The order of levels in a well with an algebraic tail in three dimensions

(a) A particle in three dimensions has H = −∇² + V with V = −36/(1 + r²)² (ħ²/2m = 1). Let E(n, ℓ) be the level with n radial nodes and angular momentum ℓ ≥ 0. Place E(1, 0) among the nodeless levels E(0, ℓ).
(b) As in (a), with V = −60/(1 + r²)².

Bounds are rounded outwards (lower ones down, upper ones up). Percentages come from the rounded numbers as printed.

(a) Sector ℓ = 0. Here ∇²ψ = ψ″ + 2ψ′/r, with weight r². Put y = 1/(1 + r²) ∈ (0, 1], so that y′ = −2ry², r² = 1/y − 1 and V = −36y². Let ξ = P exp(−∫W dr) have one node. States that vanish at ξ's node form a subspace of codimension one, on which Barta's argument works on each side, so E(1, 0) ≥ inf U with U = Hξ/ξ = V + div W − W² + (2WP′ − ∇²P)/P and div W = W′ + 2W/r. W is chosen to cancel the pole, and primes mean d/dr. Take P = y − 3/4 and W = 4ry. Then
  2WP′ − ∇²P = 24y³ − 18y² = 24y²(y − 3/4)
  V + div W − W² = −12y − 12y²
  U = 12y² − 12y
  U + 3 = 3 − 12y + 12y² = 12(y − 1/2)² ≥ 0
so E(1, 0) ≥ −3.

Take φ = y² and the orthogonal χ = (y − 5/8)φ. Matrix elements are taken as (g, Hh) = ∫(g′h′ + Vgh). Averaging over the normalized φ², ⟨yⁿ⁺¹⟩/⟨yⁿ⟩ = (2n + 5)/(2(n + 4)), so ⟨y⟩ = 5/8, ⟨y²⟩ = 7/16, ⟨y³⟩ = 21/64 and ⟨y⁴⟩ = 33/128. Then
  (φ, Hφ) = ⟨16y − 52y²⟩ = 10 − 91/4 = −51/4
  (φ, Hχ) = ⟨−10y + 113y²/2 − 60y³⟩ = −25/4 + 791/32 − 315/16 = −39/32
  (χ, Hχ) = ⟨25y/4 − 805y²/16 + 111y³ − 72y⁴⟩ = 125/32 − 5635/256 + 2331/64 − 297/16 = −63/256
  ‖χ‖² = ⟨25/64 − 5y/4 + y²⟩ = 25/64 − 25/32 + 7/16 = 3/64
The Ritz values solve (E + 51/4)(E + 21/4) = 507/16, so E(0, 0) ≤ −9 − √((15/4)² + 507/16) = −9 − √183/2 < −15.76 and E(1, 0) ≤ −9 + √((15/4)² + 507/16) = √183/2 − 9 < −2.23.

Sector ℓ = 1, where ψ = rf(r) times a harmonic and the weight is r⁴. The state f = y^a has ⟨yⁿ⁺¹⟩/⟨yⁿ⟩ = (4a + 2n − 5)/(2(2a + n)), and kinetic energy 5a(4a − 5)/(2(2a + 1)). So ⟨H⟩ = 5a(4a − 5)/(2(2a + 1)) − 9(4a − 5)(4a − 3)/(2a(2a + 1)), which has a minimum near a = 3.31, and a = 7/2 gives E(0, 1) ≤ 315/32 − 891/56 = −1359/224 < −6.06.

Sector ℓ = 2, where ψ = r²f(r) times a harmonic and the weight is r⁶. Here H ≥ inf U with U = V + div W − W² and div W = W′ + 6W/r. For W = 26ry/5,
  div W = 26y + 52y²/5 and W² = 676y/25 − 676y²/25
  U = 36y²/25 − 26y/25
  U + 1/5 = 1/5 − 26y/25 + 36y²/25 = (36/25)(y − 13/36)² + 11/900 ≥ 0
so E(0, 2) ≥ −1/5 = −0.2.

So E(0, 1) < E(1, 0) < E(0, 2), with −3.00 ≤ E(1, 0) ≤ −2.23, a width of 5.7% of its numerical height above E(0, 0). Numerically (uncertified), E(1, 0) ≈ −2.334, E(0, 0) ≈ −15.807, E(0, 1) ≈ −6.144 and E(0, 2) ≈ −0.137.

(b) Sector ℓ = 0. Here ∇²ψ = ψ″ + 2ψ′/r, with weight r². Put y = 1/(1 + r²) ∈ (0, 1], so that y′ = −2ry², r² = 1/y − 1 and V = −60y². Take P = y − 41/50 and W = 19ry/3. Then
  2WP′ − ∇²P = 100y³/3 − 82y²/3 = (100y²/3)(y − 41/50)
  V + div W − W² = −304y/9 − 65y²/9
  U = 235y²/9 − 304y/9
  U + 164/15 = 164/15 − 304y/9 + 235y²/9 = (235/9)(y − 152/235)² + 4/423 ≥ 0
so E(1, 0) ≥ −164/15 > −10.94.

Take φ = y^(7/2) and the orthogonal χ = (y − 11/14)φ. Averaging over the normalized φ², ⟨yⁿ⁺¹⟩/⟨yⁿ⟩ = (2n + 11)/(2(n + 7)), so ⟨y⟩ = 11/14, ⟨y²⟩ = 143/224, ⟨y³⟩ = 715/1344 and ⟨y⁴⟩ = 2431/5376. Then
  (φ, Hφ) = ⟨49y − 109y²⟩ = 77/2 − 15587/224 = −6963/224
  (φ, Hχ) = ⟨−77y/2 + 2081y²/14 − 123y³⟩ = −121/4 + 297583/3136 − 29315/448 = −1243/1568
  (χ, Hχ) = ⟨121y/4 − 32593y²/196 + 1920y³/7 − 141y⁴⟩ = 1331/56 − 4660799/43904 + 7150/49 − 114257/1792 = −20383/87808
  ‖χ‖² = ⟨121/196 − 11y/7 + y²⟩ = 121/196 − 121/98 + 143/224 = 33/1568
The Ritz values solve (E + 6963/224)(E + 1853/168) = 140459/4704, so E(0, 0) ≤ −4043/192 − √((13477/1344)² + 140459/4704) < −32.47 and E(1, 0) ≤ −4043/192 + √((13477/1344)² + 140459/4704) < −9.63.

Sector ℓ = 1, where ψ = rf(r) times a harmonic and the weight is r⁴. The state f = y^a has ⟨yⁿ⁺¹⟩/⟨yⁿ⟩ = (4a + 2n − 5)/(2(2a + n)), and kinetic energy 5a(4a − 5)/(2(2a + 1)). So ⟨H⟩ = 5a(4a − 5)/(2(2a + 1)) − 15(4a − 5)(4a − 3)/(2a(2a + 1)), which has a minimum near a = 4.57, and a = 5 gives E(0, 1) ≤ 375/22 − 765/22 = −195/11 < −17.72.

Sector ℓ = 2, where ψ = r²f(r) times a harmonic and the weight is r⁶. Here H ≥ inf U with U = V + div W − W² and div W = W′ + 6W/r. For W = 8ry,
  div W = 40y + 16y² and W² = 64y − 64y²
  U = 20y² − 24y
  U + 36/5 = 36/5 − 24y + 20y² = 20(y − 3/5)² ≥ 0
so E(0, 2) ≥ −36/5 = −7.2.

So E(0, 1) < E(1, 0) < E(0, 2), with −10.94 ≤ E(1, 0) ≤ −9.63, a width of 5.8% of its numerical height above E(0, 0). Numerically (uncertified), E(1, 0) ≈ −9.747, E(0, 0) ≈ −32.482, E(0, 1) ≈ −17.915 and E(0, 2) ≈ −6.683.